When does the tail 1/r⁵ + 4/r¹⁰ outside a hard core first bind in the s wave? Pointwise and averaged bounds

Take H = −∇² − g v(r) (ħ = 1, mass ½) in the continuum in three dimensions, with v(r) = 1/r⁵ + 4/r¹⁰ outside a hard core at r = 1, where the wavefunction vanishes. Bound states with ℓ = 0 appear at g = g₁, g₂, …. Write the radial function at zero energy as f/r, and bound g₁ by iterating from f₀ = 1 − 1/r. Compare the start 1 − 1/r⁴, and the case of ℓ = 1.

Bounds are rounded outwards (lower ones down, upper ones up), and Temple's parameter ρ is rounded down. Errors and gaps come from the printed numbers.

Let h = Gf be the bounded solution of −h″ = v f with h(1) = 0. G has a positive kernel and eigenvalues 1/gⱼ, so g₁ lies between the extremes of f/Gf for any positive f (Collatz–Wielandt). Put fₙ₊₁ = Gfₙ.

v f₀ = 1/r⁵ − 1/r⁶ + 4/r¹⁰ − 4/r¹¹
f₁ = 2/45 − 1/(12r³) + 1/(20r⁴) − 1/(18r⁸) + 2/(45r⁹)
f₀/f₁ has an interior minimum just above 10.1 at r ≈ 1.10, and has its maximum 1/(2/45) = 45/2 = 22.5 at r = ∞.
v f₁ = 2/(45r⁵) − 1/(12r⁸) + 1/(20r⁹) + 8/(45r¹⁰) − 7/(18r¹³) + 11/(45r¹⁴) − 2/(9r¹⁸) + 8/(45r¹⁹)
f₂ = 50965/14702688 − 1/(270r³) + 1/(504r⁶) − 1/(1120r⁷) − 1/(405r⁸) + 7/(2376r¹¹) − 11/(7020r¹²) + 1/(1224r¹⁶) − 4/(6885r¹⁷)
f₁/f₂ has its minimum, from the slopes, (17/180)/(1249/148512) = 210392/18735 ≈ 11.230 at r = 1, and has its maximum (2/45)/(50965/14702688) = 3267264/254825 ≈ 12.822 at r = ∞. Then f₃ and f₄ are found in the same way, but not written out.

G is symmetric, so aᵢ₊ⱼ = ∫₁^∞ v fᵢ fⱼ dr depends only on i + j, and each aₖ/aₖ₊₁ is a Rayleigh quotient above g₁.
a₀ = 1/4 − 2/5 + 1/6 + 4/9 − 4/5 + 4/11 = 49/1980 ≈ 0.02474747
a₁ = 975049/476166600 ≈ 0.002047706, a₀/a₁ ≈ 12.08547
a₂ ≈ 0.0001727946, a₁/a₂ ≈ 11.85052
a₃ ≈ 0.00001464445, a₂/a₃ ≈ 11.79932
a₄ ≈ 1.242403×10⁻⁶, a₃/a₄ ≈ 11.78720

Temple's inequality needs a number ρ ≤ g₂. Here Tr G = ∫₁^∞ r v (1 − 1/r) dr = 5/36 ≈ 0.13889, so g₁ ≤ a₁/a₂ ≤ 11.86 gives g₂ ≥ 1/(5/36 − 1/11.86) ≥ 18.3. With ρ = 18.3, g₁ ≥ (ρaₖ₊₁ − aₖ)/(ρaₖ₊₂ − aₖ₊₁) if the numerator is positive, and k = 0 gives about 0.0127255/0.00111444. The row for fₙ gives the extremes of fₙ₋₁/fₙ, and then Temple's lower and Rayleigh's upper bound from the unrounded moments up to a₂ₙ, each pair with its relative gap.

iterate | least ratio | greatest | gap/g₁ | Temple | Rayleigh | gap/g₁
f₁ | 10.1 | 22.5 | 105% | 11.41 | 11.851 | 3.7%
f₂ | 11.22 | 12.9 | 14% | 11.765 | 11.7872 | 0.19%
f₃ | 11.62 | 12.00 | 3.2% | 11.7821 | 11.78350 | 0.012%
f₄ | 11.739 | 11.832 | 0.79% | 11.783178 | 11.783262 | 0.00071%

A validated node count gives 11.7832460 < g₁ < 11.7832461, and g₂ ≈ 46.93. Measured from the middle of that interval, the last step divided the least ratio's error by 3.7 and Rayleigh's by 16. Knowing g₂ ≥ 46.9 would raise Temple's bound at f₂ to 11.78312, and cut its error from 0.15% to 0.0011%.

Starting instead from f₀ = 1 − 1/r⁴:
v f₀ = 1/r⁵ − 1/r⁹ + 4/r¹⁰ − 4/r¹⁴
f₁ = 625/6552 − 1/(12r³) + 1/(56r⁷) − 1/(18r⁸) + 1/(39r¹²)
f₀/f₁ has its minimum 1/(625/6552) = 6552/625 = 10.4832 at r = ∞, and has its maximum, from the slopes, 4/(245/936) = 3744/245 ≈ 15.282 at r = 1. Indeed f₀ − (6552/625)f₁ = z³(1 − z)(546 − 79z − 79z² − 79z³ − 196z⁴ + 168z⁵ + 168z⁶ + 168z⁷ + 168z⁸)/625 ≥ 0, with z = 1/r.
v f₁ = 625/(6552r⁵) − 1/(12r⁸) + 625/(1638r¹⁰) + 1/(56r¹²) − 7/(18r¹³) + 53/(546r¹⁷) − 2/(9r¹⁸) + 4/(39r²²)
f₂ = 114577/13783770 − 625/(78624r³) + 1/(504r⁶) − 625/(117936r⁸) − 1/(6160r¹⁰) + 7/(2376r¹¹) − 53/(131040r¹⁵) + 1/(1224r¹⁶) − 1/(4095r²⁰)
f₁/f₂ has its minimum (625/6552)/(114577/13783770) = 5259375/458308 ≈ 11.476 at r = ∞, and has its maximum, from the slopes, (245/936)/(118175/5513508) = 577269/47270 ≈ 12.212 at r = 1.
a₀ = 1/4 − 1/4 + 4/9 + 1/12 − 8/13 + 4/17 = 1175/7956 ≈ 0.1476873
a₁ ≈ 0.01247570, a₀/a₁ ≈ 11.83800
a₂ ≈ 0.001057585, a₁/a₂ ≈ 11.79640
So a₁/a₂ gives g₁ ≤ 11.797, an error of 0.12% instead of 0.58%, and f₁/f₂ lies between 11.47 and 12.22, a gap of 6.4% instead of 14%.

For ℓ = 1, the radial function is f/r², −h″ + 2h′/r = v f with h(1) = 0, and aᵢ₊ⱼ = ∫₁^∞ v fᵢ fⱼ dr/r². From f₀ = 1 − 1/r:
v f₀ = 1/r⁵ − 1/r⁶ + 4/r¹⁰ − 4/r¹¹
f₁ = 235/8316 − 1/(18r³) + 1/(28r⁴) − 1/(22r⁸) + 1/(27r⁹)
f₀/f₁ has an interior minimum just above 16.6 at r ≈ 1.1, and has its maximum 1/(235/8316) = 8316/235 ≈ 35.387 at r = ∞. Then f₂ is found in the same way, but not written out.
a₀ = 1/6 − 2/7 + 1/8 + 4/11 − 2/3 + 4/13 = 85/8008 ≈ 0.01061439
a₁ = 213781/364989240 ≈ 0.0005857186, a₀/a₁ = 50363775/2779153 ≈ 18.12199
a₂ ≈ 0.000032591031, a₁/a₂ ≈ 17.97177
a₃ ≈ 1.8171835×10⁻⁶, a₂/a₃ ≈ 17.93491
a₄ ≈ 1.0137649×10⁻⁷, a₃/a₄ ≈ 17.92510
Tr G² = 54325/15642396 ≈ 0.0034729 and g₁ ≤ a₁/a₂ ≤ 17.98 allow ρ = 51.3. Temple's quotient at f₂ is about 0.0000606305/(3.38343×10⁻⁶), so the moments give 17.9198 ≤ g₁ ≤ 17.9251, while f₁/f₂ lies between 17.47 and 19.7. These gaps are 0.030% and 12% of the node count's g₁ ≈ 17.92.